One electron in Be₂H₃¹⁰⁺, with neighbouring nuclei 0.8 bohr apart

Nuclei of charges 4, 4, 1, 1 and 1 are fixed at the two apices and then the waist of a triangular bipyramid with all edges 0.8 bohr. In atomic units and in the continuum, an electron has h = −∇²/2 − Σ Zₖ/rₖ. Bound its lowest level E.

Final and intermediate bounds are rounded outwards (lower ones down, upper ones up), with their coefficients rounded in the safe direction and distances between nuclei down. Gaps come from the printed bounds.

1. The united atom. With kinetic shares 4/11, 4/11, 1/11, 1/11, 1/11, h is an average of atoms of charge 11, so E ≥ −11²/2 = −60.5.

2. One function on each nucleus. With K = (κ² − ∇²)/2, each 1/rₖ is K/κ on e^(−κrₖ) and at most K/(2κ) on its K-orthogonal complement (Coulomb Sturmians). In K's inner product their normalized overlap is S = (1 + κd)e^(−κd) at distance d. So h's nth level is at least −κ²/2 if Σ Zₖ + λₙ ≤ 2κ, where λₙ is the nth largest eigenvalue of SₖₗZₗ.
At κ = 7.52, S is at most 0.0172 (d = 0.8) and 0.0006 (d = 0.8√(8/3)), and λ₁ is at most the largest row sum with the weights 1, 1, 0.046, 0.046, 0.046:
nuclei 1 and 2: 4 + 0.138·0.0172 + 4·0.0006 ≤ 4.005
nuclei 3, 4 and 5: 1 + (8.092·0.0172)/0.046 ≤ 4.026
As 11 + 4.026 ≤ 2·7.52, E ≥ −7.52²/2 ≥ −28.28.

3. A ball around each nucleus. For any vector field F, −∇² ≥ div F − F². Take F outward, of size Z(1 − x²) with x = r/a, in disjoint balls of radius a, and zero outside. In a ball that leaves the potential −W, with W ≤ Z²(1 − x²)²/2 + 2Zx/a + Σ Zₖ/(dₖ − ax), summed over the other nuclei at distances dₖ. That sum is convex, so it lies below its chord. The resulting quartic is convex for x ≥ 0.6, and below that x² − x⁴/2 ≥ 0.82x². Outside the balls the attraction is harmonic, so it peaks on a surface, where it's below W. Hence E ≥ −max W.
Nuclei 1 and 2, a = 0.48: the chord runs from 3/0.8 + 4/1.306 ≤ 6.813 to 3/0.32 + 4/0.826 ≤ 14.22, so
W ≤ 14.813 + 24.08x − 16x² + 8x⁴ ≤ max(14.813 + 0.6·24.08 − 0.36·13.12, 30.893) ≤ 30.90.
Nuclei 3, 4 and 5, a = 0.32: the chord runs from 10/0.8 = 12.5 to 10/0.48 ≤ 20.84, so
W ≤ 13 + 14.59x − x² + x⁴/2 ≤ max(13 + 0.6·14.59 − 0.36·0.82, 27.09) = 27.09.
So E ≥ −30.9.

4. A trial state. Put e^(−s) at nucleus 1, with s = 4r. Its kinetic energy is (1/2)·4², and its potential is 4·v(s), with v = 1/s − (1/s + 1)e^(−2s).
Charge 4 at the centre: v = 1.
Charge 3 at distance 0.8: s = 3.2 and v ≥ 0.31031.
Charge 4 at distance 0.8√(8/3): s ≤ 5.2256 and v ≥ 0.19133.
So E ≤ (1/2)·4² − 4·(4 + 3·0.31031 + 4·0.19133) ≤ −14.78.

Result: −28.28 ≤ E ≤ −14.78. Relative to the trial state's total binding, 14.78, the gaps are 309% (united atom), 91.3% (Sturmians) and 109% (balls). A Gaussian basis gives −15.62 (uncertified), 12.66 above the lower bound and 0.84 below the upper. The nuclei repel by 27/0.8 + 16/(0.8√(8/3)) ≥ 45.99, so the total is at least 17.71, above the −8 of separated nuclei.

Second case. Nuclei of charges 4, 4, 1, 1 and 1 are fixed at the two apices and then the waist of a triangular bipyramid with all edges 1.65 bohr.

1. The united atom. As in the last case.

2. A ball around each nucleus.
Nuclei 1 and 2, a = 0.99: the chord runs from 3/1.65 + 4/2.694 ≤ 3.303 to 3/0.66 + 4/1.704 ≤ 6.893, so
W ≤ 11.303 + 11.68x − 16x² + 8x⁴ ≤ max(11.303 + 11.68²/(4·13.12), 14.983) ≤ 14.99.
Nuclei 3, 4 and 5, a = 0.66: the chord runs from 10/1.65 ≤ 6.061 to 10/0.99 ≤ 10.11, so
W ≤ 6.561 + 7.080x − x² + x⁴/2 ≤ max(6.561 + 0.6·7.080 − 0.36·0.82, 13.141) ≤ 13.15.
So E ≥ −14.99.

3. A trial state. Put e^(−s) at nucleus 1, with s = 4r. Its kinetic energy is (1/2)·4², and its potential is 4·v(s), with v = 1/s − (1/s + 1)e^(−2s).
Charge 4 at the centre: v = 1.
Charge 3 at distance 1.65: s = 6.6 and v ≥ 0.15151.
Charge 4 at distance 1.65√(8/3): s ≤ 10.778 and v ≥ 0.092781.
So E ≤ (1/2)·4² − 4·(4 + 3·0.15151 + 4·0.092781) ≤ −11.30.

Result: −14.99 ≤ E ≤ −11.30. Relative to the trial state's total binding, 11.30, the gaps are 435% (united atom) and 32.7% (balls). The nuclei repel by 27/1.65 + 16/(1.65√(8/3)) ≥ 22.30, so the total is at least 7.31, above the −8 of separated nuclei.

Third case. Nuclei of charges 4, 4, 1, 1 and 1 are fixed at the two apices and then the waist of a triangular bipyramid with all edges 3 bohr.

1. The united atom. As in the last case.

2. A ball around each nucleus.
Nuclei 1 and 2, a = 1.8: the chord runs from 3/3 + 4/4.898 ≤ 1.817 to 3/1.2 + 4/3.098 ≤ 3.792, so
W ≤ 9.817 + 6.420x − 16x² + 8x⁴ ≤ max(9.817 + 6.420²/(4·13.12), 8.237) ≤ 10.603.
Nuclei 3, 4 and 5, a = 1.2: the chord runs from 10/3 ≤ 3.334 to 10/1.8 ≤ 5.556, so
W ≤ 3.834 + 3.889x − x² + x⁴/2 ≤ max(3.834 + 0.6·3.889 − 0.36·0.82, 7.223) = 7.223.
So E ≥ −10.603.

3. A trial state. Put e^(−s) at nucleus 1, with s = 4r. Its kinetic energy is (1/2)·4², and its potential is 4·v(s), with v = 1/s − (1/s + 1)e^(−2s).
Charge 4 at the centre: v = 1.
Charge 3 at distance 3: s = 12 and v ≥ 0.083333.
Charge 4 at distance 3√(8/3): s ≤ 19.596 and v ≥ 0.051030.
So E ≤ (1/2)·4² − 4·(4 + 3·0.083333 + 4·0.051030) ≤ −9.816.

Result: −10.603 ≤ E ≤ −9.816. Relative to the trial state's total binding, 9.816, the gaps are 516% (united atom) and 8.0% (balls). The nuclei repel by 27/3 + 16/(3√(8/3)) ≥ 12.265, so the total is at least 1.662, above the −8 of separated nuclei.